Quantum bond vibrations in a C₂₀H₁₄⁺ skeleton with two six-membered rings and two seven-membered rings

In a Su–Schrieffer–Heeger model without Coulomb terms, 19 π electrons in all, each of spin ½, move on 20 carbon atoms, bonded along 1–2–3–4–5–6–7–1, 4–12–11–10–9–8–5, 9–16–15–14–13–10, 14–20–19–18–17–15. The one-electron matrix h has −t on each of the 23 bonds, and each t is the coordinate of its own untruncated oscillator, with the potential (t − 1)²/κ and the quantum ω. In units of an unstrained bond's hopping, κ = 0.6 and ω = 0.2. Enclose the ground energy E, counted from the free oscillators' zero-point energy.

Bounds are rounded outwards (lower ones down, upper ones up), and both terms of a bond's energy are rounded so as to lower it. The tables' gaps come from the printed numbers.

At t = 1, det(x + h) = (x − 1)(x + 1)(x¹⁸ − 22x¹⁶ + 199x¹⁴ − 960x¹² − 4x¹¹ + 2678x¹⁰ + 48x⁹ − 4371x⁸ − 204x⁷ + 4004x⁶ + 374x⁵ − 1824x⁴ − 280x³ + 299x² + 54x − 4). The occupied Hückel levels are −2.441, −2.203, −1.842, −1.563, −1.468, −1.297, −1.145, −1.000, −0.543, −0.057, the last singly, which before rounding give −27.059. A Lewis structure that doubles 1–2, 3–4, 5–8, 6–7, 9–16, 10–13, 11–12, 14–20, 15–17, at t = 1.6, gives E ≤ −9·2.6 = −23.4.

At any geometry the electrons' energy is at least −tr|X| − μ, with X = h − μ, and tr|X| ≤ tr(A + XA⁻¹X)/2 for every matrix A > 0. That is quadratic in the t's, so H lies above a set of softened harmonic oscillators. For μ = 0 and a diagonal A, each atom adds −A/2. A bond gains −ct², with c the mean of 1/A on its two atoms, and its ground energy is −c/(1 − κc) + (ω/2)(√(1 − κc) − 1).
A = 2.1, as in McClelland's bound, gives E ≥ −20·1.05 − 23(0.6667 + 0.0155) = −36.6906. Better, take A = 2 on the 14 atoms with two bonds and 2.4 on the six atoms with three bonds:
eight bonds of type 2–2: c = 1/2, 1 − κc = 7/10, energy −0.7143 − 0.0164
twelve bonds of type 2–3: c = 11/24, 1 − κc = 29/40, energy −0.6322 − 0.0149
three bonds of type 3–3: c = 5/12, 1 − κc = 3/4, energy −0.5556 − 0.0134
So E ≥ −(14·2 + 6·2.4)/2 − 8·0.7307 − 12·0.6471 − 3·0.569 = −36.5178.

From above, relaxing the bonds to t = 1 + κp, with p the bond order, moves the levels to −3.26, −2.96, −2.50, −2.15, −1.99, −1.78, −1.53, −1.38, −0.81, −0.12, at an elastic cost of 4.906. From the unrounded levels, that determinant gives E ≤ −31.945, and mixing in states with one phonon and one electron–hole pair gives E ≤ −32.079 (40 ms). The tables give upper minus lower bound relative to the upper bound's gain over Hückel, here 5.020. The choice A = |X|, with μ at the Fermi level, makes the inequality exact at one geometry, but here μ lies on the half-filled level, so |X| is singular. The first two rows are worked above, and the last bound is a separate certificate with a full matrix A.
A | E ≥ | gap
a number | −36.6906 | 92%
by number of bonds | −36.5178 | 88%
optimized (30 ms) | −32.716 | 13%

The optimized A leaves frequencies of 0.54 to 0.87 times ω. Against the determinant it loses 0.771, 22% of that in the potential's minimum and 78% in zero-point energy, while the phonon admixture gains 0.134. Uncertified:
bonds | relaxed t | mean t in the lower bound
1–2 | 1.40 | 1.38
1–7 | 1.34 | 1.35
2–3 | 1.37 | 1.38
3–4 | 1.37 | 1.35
4–5 | 1.28 | 1.27
4–12 | 1.28 | 1.29
5–6, 14–15 | 1.30 | 1.30
5–8 | 1.37 | 1.36
6–7 | 1.43 | 1.41
8–9 | 1.32 | 1.32
9–10 | 1.27 | 1.26
9–16 | 1.38 | 1.37
10–11 | 1.26 | 1.27
10–13 | 1.41 | 1.40
11–12 | 1.48 | 1.46
13–14 | 1.33 | 1.33
14–20 | 1.33 | 1.32
15–16 | 1.35 | 1.35
15–17 | 1.32 | 1.31
17–18 | 1.45 | 1.44
18–19 | 1.34 | 1.34
19–20 | 1.44 | 1.44

one change | range of relaxed t | E ≥, optimized A | E ≤ | gap
ω = 0.03 | as above | −32.156 | −31.967 | 3.9%
ω = 0.3 | as above | −33.006 | −32.135 | 17%
ω = 0.5 | as above | −33.547 | −32.234 | 25%
ω = 1 | as above | −34.782 | −32.427 | 44%
κ = 0.1 | 1.05 to 1.08 | −28.074 | −27.900 | 21%
κ = 0.2 | 1.09 to 1.15 | −29.023 | −28.738 | 17%
κ = 0.3 | 1.13 to 1.23 | −29.957 | −29.575 | 15%
κ = 1.2 | 1.47 to 2.00 | −38.151 | −37.081 | 11%
κ = 1.5 | 1.55 to 2.28 | −40.861 | −39.588 | 10%